Order of two Bloch levels at k = (0, 0, 1/2) in a base-centred monoclinic lattice with space group C2/m

A particle in the infinite continuum has H = −∇² + V, with

V = −1.5 C₁ − 1.5 C₂
C₁ = cos x cos y
C₂ = cos 2y cos z

The coordinates are the phases bᵢ·r of the conventional cell's reciprocal basis, so ∇² = ∂x² + 0.5∂x∂z + 0.75∂y² + 2∂z², with energies in units of ħ²b₁²/2m. Reciprocal vectors G = (h, j, l) have integer entries with h + j even, and |G|² = h² + 0.5hl + 0.75j² + 2l².

At Bloch vector k = (0, 0, 1/2), sector A is even under (x, y, z) → (x, −y, z), and odd under (−x, y, −z). Sector B is even under (−x, y, −z) and (x, −y, z). Bound their lowest levels, E_A and E_B, and Δ = E_B − E_A.

Bounds are rounded outwards (lower ones down, upper ones up). Percentages and bounds on Δ come from the printed numbers.

Term by term, V ≥ v = −(1.5×1 + 1.5×1) = −3.

Sector A has symmetrized waves of kinetic energy 0.5, 2, 2.5, …, of which ten are needed.

function | kinetic energy t | mean square
f₁ = sin(z/2) | 0.5 | 1/2
f₂ = sin(x − z/2) cos y | 2 | 1/4
f₃ = sin(x + z/2) cos y | 2.5 | 1/4
f₄ = cos 2y sin(z/2) | 3.5 | 1/4
f₅ = sin(2x − z/2) | 4 | 1/2
f₆ = sin(x − 3z/2) cos y | 5.5 | 1/4
f₇ = sin(2x − z/2) cos 2y | 7 | 1/4
f₈ = cos 2y sin(3z/2) | 7.5 | 1/4
f₉ = sin(x + z/2) cos 3y | 8.5 | 1/4
f₁₀ = sin(x − 3z/2) cos 3y | 11.5 | 1/4

C₁f₁ = −(1/2) f₂ + (1/2) f₃
C₂f₁ = −(1/2) f₄ + (1/2) f₈
Vf₁ = 0.75 f₂ − 0.75 f₃ + 0.75 f₄ − 0.75 f₈
C₁f₂ = −(1/4) f₁ − (1/4) f₄ + (1/4) f₅ + (1/4) f₇
C₂f₂ = (1/4) f₃ + (1/4) f₆ + (1/4) f₉ + (1/4) f₁₀
Vf₂ = 0.375 f₁ − 0.375 f₃ + 0.375 f₄ − 0.375 f₅ − 0.375 f₆ − 0.375 f₇ − 0.375 f₉ − 0.375 f₁₀

So f₁ has energy θ = 0.5, and squared couplings (after normalization) w₂ = 0.75²/2 = 0.28125, w₃ = 0.75²/2 = 0.28125, w₄ = 0.75²/2 = 0.28125 and w₈ = 0.75²/2 = 0.28125. Orthogonal to f₁ and f₂, H ≥ t + v ≥ 2.5 − 3 = −0.5. So E = −0.8 is a lower bound if the Schur complement of H − E on f₁ and f₂ is nonnegative. Each other function lowers that by at most the product of its couplings over t + v − E, which leaves 1/2 × [[a, b], [b, c]], with
a = 1.3 − 0.28125/0.3 − 0.28125/1.3 − 0.28125/5.3 ≥ 0.093
c = 1.4 − 0.0703125/0.3 − 0.0703125/1.3 − 0.140625/1.8 − 0.0703125/3.3 − 0.0703125/4.8 − 0.0703125/6.3 − 0.0703125/9.3 ≥ 0.978
|b| = |0.375 − 0.140625/0.3 − 0.140625/1.3| ≤ 0.202
As a > 0 and ac ≥ b², E_A ≥ −0.8. From above, f₁ + u f₂ has energy (0.5 + 0.75 u + u²)/(1 + 0.5 u²), and u = −0.45 gives E_A ≤ 0.34.

Sector B starts at t = 0.5, 2, 2.5, …, of which ten are needed.

function | t | mean square
g₁ = cos(z/2) | 0.5 | 1/2
g₂ = cos(x − z/2) cos y | 2 | 1/4
g₃ = cos(x + z/2) cos y | 2.5 | 1/4
g₄ = cos 2y cos(z/2) | 3.5 | 1/4
g₅ = cos(2x − z/2) | 4 | 1/2
g₆ = cos(x − 3z/2) cos y | 5.5 | 1/4
g₇ = cos(2x − z/2) cos 2y | 7 | 1/4
g₈ = cos 2y cos(3z/2) | 7.5 | 1/4
g₉ = cos(x + z/2) cos 3y | 8.5 | 1/4
g₁₀ = cos(x − 3z/2) cos 3y | 11.5 | 1/4

C₁g₁ = (1/2) g₂ + (1/2) g₃
C₂g₁ = (1/2) g₄ + (1/2) g₈
Vg₁ = −0.75 g₂ − 0.75 g₃ − 0.75 g₄ − 0.75 g₈
C₁g₂ = (1/4) g₁ + (1/4) g₄ + (1/4) g₅ + (1/4) g₇
C₂g₂ = (1/4) g₃ + (1/4) g₆ + (1/4) g₉ + (1/4) g₁₀
Vg₂ = −0.375 g₁ − 0.375 g₃ − 0.375 g₄ − 0.375 g₅ − 0.375 g₆ − 0.375 g₇ − 0.375 g₉ − 0.375 g₁₀

Here θ = 0.5, and w₂ = 0.75²/2 = 0.28125, w₃ = 0.75²/2 = 0.28125, w₄ = 0.75²/2 = 0.28125 and w₈ = 0.75²/2 = 0.28125. Keeping g₁ and g₂, with E = −0.95 below 2.5 − 3:
a = 1.45 − 0.28125/0.45 − 0.28125/1.45 − 0.28125/5.45 ≥ 0.579
c = 1.475 − 0.0703125/0.45 − 0.0703125/1.45 − 0.140625/1.95 − 0.0703125/3.45 − 0.0703125/4.95 − 0.0703125/6.45 − 0.0703125/9.45 ≥ 1.145
|b| = |−0.375 − 0.140625/0.45 − 0.140625/1.45| ≤ 0.785
As a > 0 and ac ≥ b², E_B ≥ −0.95. From above, g₁ + u g₂ has energy (0.5 − 0.75 u + u²)/(1 + 0.5 u²), and u = 0.45 gives E_B ≤ 0.34.

So far −1.29 ≤ Δ ≤ 1.14, which leaves the order open. Now let P project on a sector's n functions of least kinetic energy, listed above or not. Ritz's upper bound ignores the rest. Schur's lower bound keeps the couplings to them, but lowers V to −3 among them. Aronszajn's lowers W = V + 3 ≥ 0 to WP(PWP)⁻¹PW, and also bounds the second level, which Temple's inequality needs.

sector | n | Ritz (upper) | Schur | Aronszajn | Temple | (upper − best lower)/splitting | time
A | 1 | 0.50 | −1.25 | −1.11 | no bound | 739% | 4 ms
A | 3 | 0.26 | −0.09 | −0.04 | −1.10 | 138% | 4 ms
A | 7 | 0.215 | 0.143 | 0.145 | −0.036 | 32% | 4 ms
A | 16 | 0.1724 | 0.1691 | 0.1692 | 0.1511 | 1.5% | 5 ms
A | 37 | 0.169959 | 0.169897 | 0.169898 | 0.169113 | 0.028% | 6 ms
A | 85 | 0.16990587 | 0.16990536 | 0.16990536 | 0.16989523 | 0.00023% | 16 ms
B | 1 | 0.50 | −1.25 | −1.11 | no bound | 739% | 4 ms
B | 3 | 0.17 | −0.47 | −0.34 | −1.08 | 234% | 4 ms
B | 7 | 0.010 | −0.076 | −0.070 | −0.223 | 37% | 4 ms
B | 16 | −0.0425 | −0.0496 | −0.0493 | −0.0777 | 3.1% | 5 ms
B | 37 | −0.04797 | −0.04810 | −0.04809 | −0.04914 | 0.055% | 7 ms
B | 85 | −0.0480781 | −0.0480797 | −0.0480796 | −0.0481020 | 0.00069% | 16 ms

Hence −0.21798547 ≤ Δ ≤ −0.21798346, and B is lower. Among all the levels at this k (uncertified), E_A is band 2 and E_B is band 1.

First-order perturbation theory gives Δ = 0, missing the splitting. Second order gives 0.5 − 0.28125/1.5 − 0.28125/2 − 0.28125/3 − 0.28125/7 ≈ 0.038 for A, which is provably too low, by about 61% of |Δ|. For B it gives 0.5 − 0.28125/1.5 − 0.28125/2 − 0.28125/3 − 0.28125/7 ≈ 0.038, which is provably too high, by about 39% of |Δ|.

Against E_A ≈ 0.1699, at n = 7 the Ritz value, 0.2145, is 0.0446 too high and the Schur bound, 0.1430, is 0.0269 too low. The omitted part of the state has mean kinetic energy 7.5 and mean potential −0.5 (uncertified), where the bound assumes −3. Giving every omitted function the least of their kinetic energies, 5.5, makes the Schur bound 0.0830, which multiplies its error by 3.2.